Moment hierarchy for the spin-1/2 XY model on the rhombohedral lattice, J = (1, 0.6)

Spins 1/2 with Pauli matrices X, Y, Z sit on the infinite rhombohedral lattice (triangular layers in ABC stacking). Its 3D cell has one site (A), and A(1,−1,0) is A shifted by (1,−1,0) cells. Each cell's six bonds form two symmetry classes:
class 1, J₁ = 1: A–A(1,−1,0), A–A(1,0,1), A–A(0,1,1) (in a layer, making sheets)
class 2, J₂ = 0.6: A–A(1,0,0), A–A(0,1,0), A–A(0,0,1) (between layers, making a connected net)
H = Σ J (XᵢXⱼ + YᵢYⱼ) counts each bond once. Bound the ground-state energy per site, e.

Bounds and proved ranges are rounded outwards (lower ends down, upper ends up). Gaps and percentages come from the printed numbers.

Let t₁, t₂ be the means of ⟨XX + YY⟩ over each class. Then e = 3t₁ + 1.8 t₂. Averaged over spin rotations about z, a bond has ⟨XX⟩ = ⟨YY⟩ = t/2. Squares give a first bound. Products are symmetrized, so that anticommuting strings cancel, and a string outside H is bounded by ±1.
Call A site 0 and A(1,−1,0), A(−1,1,0), A(1,0,1), A(−1,0,−1), A(0,1,1), A(0,−1,−1), A(1,0,0), A(−1,0,0), A(0,1,0), A(0,−1,0), A(0,0,1), A(0,0,−1) sites 1 to 12, with T₁ = X₀X₁+X₀X₂+X₀X₃+X₀X₄+X₀X₅+X₀X₆+Y₀Y₁+Y₀Y₂+Y₀Y₃+Y₀Y₄+Y₀Y₅+Y₀Y₆ and T₂ = X₀X₇+X₀X₈+X₀X₉+X₀X₁₀+X₀X₁₁+X₀X₁₂+Y₀Y₇+Y₀Y₈+Y₀Y₉+Y₀Y₁₀+Y₀Y₁₁+Y₀Y₁₂. For V = 10.11 + T₁ + 0.57 T₂,
  0 ≤ V² = 102.2121 + 20.22 T₁ + 11.5254 T₂ + T₁² + 1.14 T₁T₂ + 0.3249 T₂².
On average T₁ = 6t₁, T₂ = 6t₂, T₁² ≤ 60 + 12t₁, T₁T₂ ≤ 48 + 12t₂ and T₂² ≤ 60 + 12t₁, so 137.2188 t₁ + 82.8324 t₂ ≥ −236.4261.
Multiplying by 0.02173 gives e ≥ −5.13754 + R, with the remainder R = 0.01824 t₁ + 0.00006 t₂ (rounded away from zero). Since t₁ ≥ −2 and t₂ ≥ −2, R ≥ −0.0366. So e ≥ −5.1742.

Any state bounds e from above. These repeat a unit along the given cell vectors, perhaps with commuting or disjoint gates on top, so that interval arithmetic can evaluate them on the infinite lattice.
optimized unit | repeated by | e ≤
16 unentangled spins | (3,0,2) (1,−1,−2) (0,2,0) | −1.6536
seven spins with 42 commuting gates exp(−iθSᶻSᶻ), one a bond, in local axes | (1,2,1) (1,0,2) (1,−1,−1) | −1.7705
one 16-site cluster | (3,0,2) (1,−1,−2) (0,2,0) | −1.7615
one 14-site cluster joined by three 4-site and one 2-site gate | (2,−1,−1) (1,0,2) (0,3,1) | −1.8167

The matrix ⟨P†Q⟩ over any list of operators is positive semidefinite in every state. A ground state averaged over symmetries keeps its energy, so entries can be equated under translations and 12 point operations, and many vanish or coincide by spin symmetries and time reversal. Optimizing over the remaining entries, or moments, is a semidefinite program, whose dual certificate is verified in interval arithmetic. The list is centred on A, with 1 included, and reach is the sum of an operator's sites' distances from the centre, in bonds. For example, with A, A(1,−1,0), A(1,0,0), A(−1,1,0) as sites 0 to 3, the matrix's real part includes
P \ Q | X₀ | X₁ | X₂ | iZ₀Y₂ | iZ₀Y₃
X₀ | 1 | (1/2)t₁ | (1/2)t₂ | (1/2)t₂ | (1/2)t₁
X₁ | (1/2)t₁ | 1 | (1/2)t₂ | 0 | 0
X₂ | (1/2)t₂ | (1/2)t₂ | 1 | −⟨Z₀Z₂⟩ | 0
iZ₀Y₂ | (1/2)t₂ | 0 | −⟨Z₀Z₂⟩ | 1 | ⟨Y₂Y₃⟩
iZ₀Y₃ | (1/2)t₁ | 0 | 0 | ⟨Y₂Y₃⟩ | 1

rung | operators added (how many) | moments | e ≥ | relative gap to −1.8167 | uncertified t₁, t₂ | seconds
1 | X, Y, Z to reach 1 (39); H's own bond strings to reach 1 (24) | 16 | −2.6929 | 48% | −0.66, −0.39 | <0.1
2 | X, Y, Z to reach 3 (441); H's own bond strings to reach 3 (240) | 555 | −2.6345 | 45% | −0.56, −0.52 | 1
3 | other Pauli strings on bonds to reach 2 (252) | 906 | −2.1789 | 20% | −0.56, −0.28 | 3
4 | other Pauli strings on bonds to reach 3 (840) | 1996 | −2.1510 | 18% | −0.55, −0.27 | 14

Starting from rung 3's −2.1789, each group of operators is either dropped or extended by one shell:
operators | e ≥ if dropped | next reach (how many) | moments | e ≥ if extended
X, Y, Z | −2.5811 | not run | – | –
H's own bond strings | −2.1789 | not run | – | –
other Pauli strings on bonds | −2.6345 | 3 (840) | 1996 | −2.1510
Dropping other Pauli strings on bonds costs most, 0.4556 or 126% of that rung's gap.

Rung 4 raises the −5.1742 worked out above to −2.1510, with a separate certificate that isn't printed. So −2.1510 ≤ e ≤ −1.8167, which is 0.1631 to 0.4974 below the unentangled state's −1.6536. Diagonalizing 15 sites with periods (2,1,1) (2,−2,1) (1,−2,−2) gives an uncertified −1.5895, which the upper bound rules out for the infinite lattice. Minimizing and maximizing a mean under rung 3 and e ≤ −1.8167 bounds it too.
symmetry-averaged mean | rung 4, uncertified | best trial state | proved range
t₁ | −0.554 | −0.424 | −0.614 to −0.255
t₂ | −0.271 | −0.303 | −0.583 to 0.013
XX on A–A(1,1,1) (2 steps) | 0.245 | not run | −0.116 to 0.798
XX on A–A(1,1,0) (2 steps) | 0.022 | not run | −0.281 to 0.333
XX on A–A(2,1,1) (3 steps) | −0.088 | not run | −0.357 to 0.202
XX on A–A(2,−2,1) (3 steps) | −0.214 | not run | −0.388 to 0.147

At other values of J₂, rung 3 and a state with commuting gates, its repeating unit and angles chosen afresh for each row, give these bounds, beside the rung's uncertified means:
J₂ | e ≥ | e ≤ | relative gap | t₁ | t₂ | XX on A–A(1,1,1)
0 | −1.8393 | −1.5905 | 16% | −0.61 | 0.00 | 0.00
0.2 | −1.8925 | −1.5935 | 19% | −0.60 | −0.16 | 0.16
0.4 | −2.0192 | −1.6646 | 21% | −0.57 | −0.25 | 0.23
0.8 | −2.3720 | −2.0512 | 16% | −0.50 | −0.36 | 0.32
1 | −2.6128 | −2.2733 | 15% | −0.44 | −0.44 | 0.35
1.4 | −3.2157 | −2.7455 | 17% | −0.27 | −0.57 | 0.27